Traces of powers of H for six Pauli strings on three qubits

Each site has a spin ½ with Pauli matrices X, Y, Z, and a string is a product of these. From symmetries and four moments of the spectrum, bound the lowest eigenvalue E₀ of
  (a) H = Y₁ + X₃ + Y₁X₃ − Z₁Z₃ + Y₂Z₃ + Y₁Z₂Z₃
  (b) H = −3Y₁ − 2X₃ − Y₁X₃ − 3Z₁Z₃ − 3Y₂Z₃ + 3Y₁Z₂Z₃
  (c) H = −Y₁ − X₃ + 2Y₁X₃ − 2Z₁Z₃ − Y₂Z₃ − 2Y₁Z₂Z₃

Bounds are rounded outwards (lower ones down, upper ones up). Percentages come from the rounded numbers as printed.

(a) Let τ be the trace divided by 8, which picks out the constant term. Then τ(H) = 0 and τ(H²) = 1 + 1 + 1 + 1 + 1 + 1 = 6. The commuting pairs give
  2(Y₁)(X₃) = 2Y₁X₃
  2(Y₁)(Y₁X₃) = 2X₃
  2(Y₁)(Y₂Z₃) = 2Y₁Y₂Z₃
  2(Y₁)(Y₁Z₂Z₃) = 2Z₂Z₃
  2(X₃)(Y₁X₃) = 2Y₁
  2(Y₁X₃)(−Z₁Z₃) = −2X₁Y₃
  2(−Z₁Z₃)(Y₂Z₃) = −2Z₁Y₂
so H² = 6 + 2Y₁X₃ + 2X₃ + 2Y₁Y₂Z₃ + 2Z₂Z₃ + 2Y₁ − 2X₁Y₃ − 2Z₁Y₂. Pairing equal strings, τ(H³) = 2 + 2 + 2 = 6 and τ(H⁴) = 6² + 2² + 2² + 2² + 2² + 2² + 2² + 2² = 64.

By Samuelson's inequality, a value taken by a fraction w of a list is within √(variance·(1/w − 1)) of its mean. With w = 1/8, E₀ ≥ −√(6·7) = −√42 ≥ −6.4808.

The same inequality holds for the spectrum of (H − 1)². For (H − a)², the mean is τ(H²) + a² and the variance is τ(H⁴) − τ(H²)² − 4aτ(H³) + 4a²τ(H²). Here the mean is 6 + 1 = 7 and the variance is 64 − 36 − 24 + 24 = 28. So (E₀ − 1)² ≤ 7 + √(28·7) = 21, and E₀ ≥ 1 − √21 ≥ −3.5826.

The best mixed state proportional to (H − b)² has as its energy the lower root of τ(H²)x² − τ(H³)x − τ(H²)². From 6x² − 6x − 36 = 0, E₀ ≤ −2. To do better, take the state (unnormalized, with Z = 1 on ↑):
  7|↑↑↑⟩ − |↑↑↓⟩ − 4i|↑↓↑⟩ + i|↑↓↓⟩ − 3i|↓↑↑⟩ − 3i|↓↑↓⟩ − |↓↓↑⟩ + |↓↓↓⟩ on sites 1, 2 and 3, with ⟨Y₁⟩ = −46/87, ⟨X₃⟩ = −2/29, ⟨Y₁X₃⟩ = −26/87, ⟨Z₁Z₃⟩ = 21/29, ⟨Y₂Z₃⟩ = −22/29, ⟨Y₁Z₂Z₃⟩ = −14/29
This gives ⟨H⟩ = −46/87 − 2/29 − 26/87 − 21/29 − 22/29 − 14/29 = −83/29 ≤ −2.8620.

Hence −3.5826 ≤ E₀ ≤ −2.8620, a gap of 25% of the trial energy's depth below the spectrum's mean (at 0). Numerically (uncertified) E₀ ≈ −2.8711, so the lower bound has 99% of the slack.

(b) Here τ(H²) = 9 + 4 + 1 + 9 + 9 + 9 = 41. The commuting pairs give
  2(−3Y₁)(−2X₃) = 12Y₁X₃
  2(−3Y₁)(−Y₁X₃) = 6X₃
  2(−3Y₁)(−3Y₂Z₃) = 18Y₁Y₂Z₃
  2(−3Y₁)(3Y₁Z₂Z₃) = −18Z₂Z₃
  2(−2X₃)(−Y₁X₃) = 4Y₁
  2(−Y₁X₃)(−3Z₁Z₃) = 6X₁Y₃
  2(−3Z₁Z₃)(−3Y₂Z₃) = 18Z₁Y₂
so H² = 41 + 12Y₁X₃ + 6X₃ + 18Y₁Y₂Z₃ − 18Z₂Z₃ + 4Y₁ + 6X₁Y₃ + 18Z₁Y₂. Pairing equal strings, τ(H³) = −3·4 − 2·6 − 12 = −36 and τ(H⁴) = 41² + 12² + 6² + 18² + 18² + 4² + 6² + 18² = 2885.

With w = 1/8, E₀ ≥ −√(41·7) = −√287 ≥ −16.9411.

The same inequality holds for the spectrum of (H − 2)². Here the mean is 41 + 4 = 45 and the variance is 2885 − 1681 + 288 + 656 = 2148. So (E₀ − 2)² ≤ 45 + √(2148·7) = 45 + 2√3759, and E₀ ≥ −10.9469.

From 41x² + 36x − 1681 = 0, E₀ ≤ −6.8571. To do better, take the state:
  (1 + 5i)|↑↑↑⟩ + (1 + 3i)|↑↑↓⟩ − 7|↑↓↑⟩ − |↑↓↓⟩ − 2|↓↑↑⟩ + (−4 + 2i)|↓↑↓⟩ − 4i|↓↓↑⟩ + (1 − i)|↓↓↓⟩ on sites 1, 2 and 3, with ⟨Y₁⟩ = 53/64, ⟨X₃⟩ = 35/64, ⟨Y₁X₃⟩ = 39/64, ⟨Z₁Z₃⟩ = 33/64, ⟨Y₂Z₃⟩ = 19/32, ⟨Y₁Z₂Z₃⟩ = −31/64
This gives ⟨H⟩ = −3·(53/64) − 2·(35/64) − 39/64 − 3·(33/64) − 3·(19/32) + 3·(−31/64) = −287/32 ≤ −8.9687.

Hence −10.9469 ≤ E₀ ≤ −8.9687, a gap of 22% of the trial energy's depth below the spectrum's mean (at 0). Numerically E₀ ≈ −9.0257, so the lower bound has 97% of the slack.

(c) Here τ(H²) = 1 + 1 + 4 + 4 + 1 + 4 = 15. The commuting pairs give
  2(−Y₁)(−X₃) = 2Y₁X₃
  2(−Y₁)(2Y₁X₃) = −4X₃
  2(−Y₁)(−Y₂Z₃) = 2Y₁Y₂Z₃
  2(−Y₁)(−2Y₁Z₂Z₃) = 4Z₂Z₃
  2(−X₃)(2Y₁X₃) = −4Y₁
  2(2Y₁X₃)(−2Z₁Z₃) = −8X₁Y₃
  2(−2Z₁Z₃)(−Y₂Z₃) = 4Z₁Y₂
so H² = 15 + 2Y₁X₃ − 4X₃ + 2Y₁Y₂Z₃ + 4Z₂Z₃ − 4Y₁ − 8X₁Y₃ + 4Z₁Y₂. Pairing equal strings, τ(H³) = 4 + 4 + 2·2 = 12 and τ(H⁴) = 15² + 2² + 4² + 2² + 4² + 4² + 8² + 4² = 361.

With w = 1/8, E₀ ≥ −√(15·7) = −√105 ≥ −10.2470.

The same inequality holds for the spectrum of (H − 3/2)². Here the mean is 15 + 9/4 = 69/4 and the variance is 361 − 225 − 72 + 135 = 199. So (E₀ − 3/2)² ≤ 69/4 + √(199·7) = 69/4 + √1393, and E₀ ≥ −5.8874.

From 15x² − 12x − 225 = 0, E₀ ≤ −3.4935. To do better, take the state:
  6|↑↑↑⟩ + |↑↑↓⟩ + 2i|↑↓↑⟩ + 2i|↓↑↑⟩ − 4i|↓↑↓⟩ on sites 1, 2 and 3, with ⟨Y₁⟩ = 16/61, ⟨X₃⟩ = −4/61, ⟨Y₁X₃⟩ = −44/61, ⟨Z₁Z₃⟩ = 51/61, ⟨Y₂Z₃⟩ = 24/61, ⟨Y₁Z₂Z₃⟩ = 32/61
This gives ⟨H⟩ = −16/61 + 4/61 + 2·(−44/61) − 2·(51/61) − 24/61 − 2·(32/61) = −290/61 ≤ −4.7540.

Hence −5.8874 ≤ E₀ ≤ −4.7540, a gap of 24% of the trial energy's depth below the spectrum's mean (at 0). Numerically E₀ ≈ −4.7674, so the lower bound has 99% of the slack.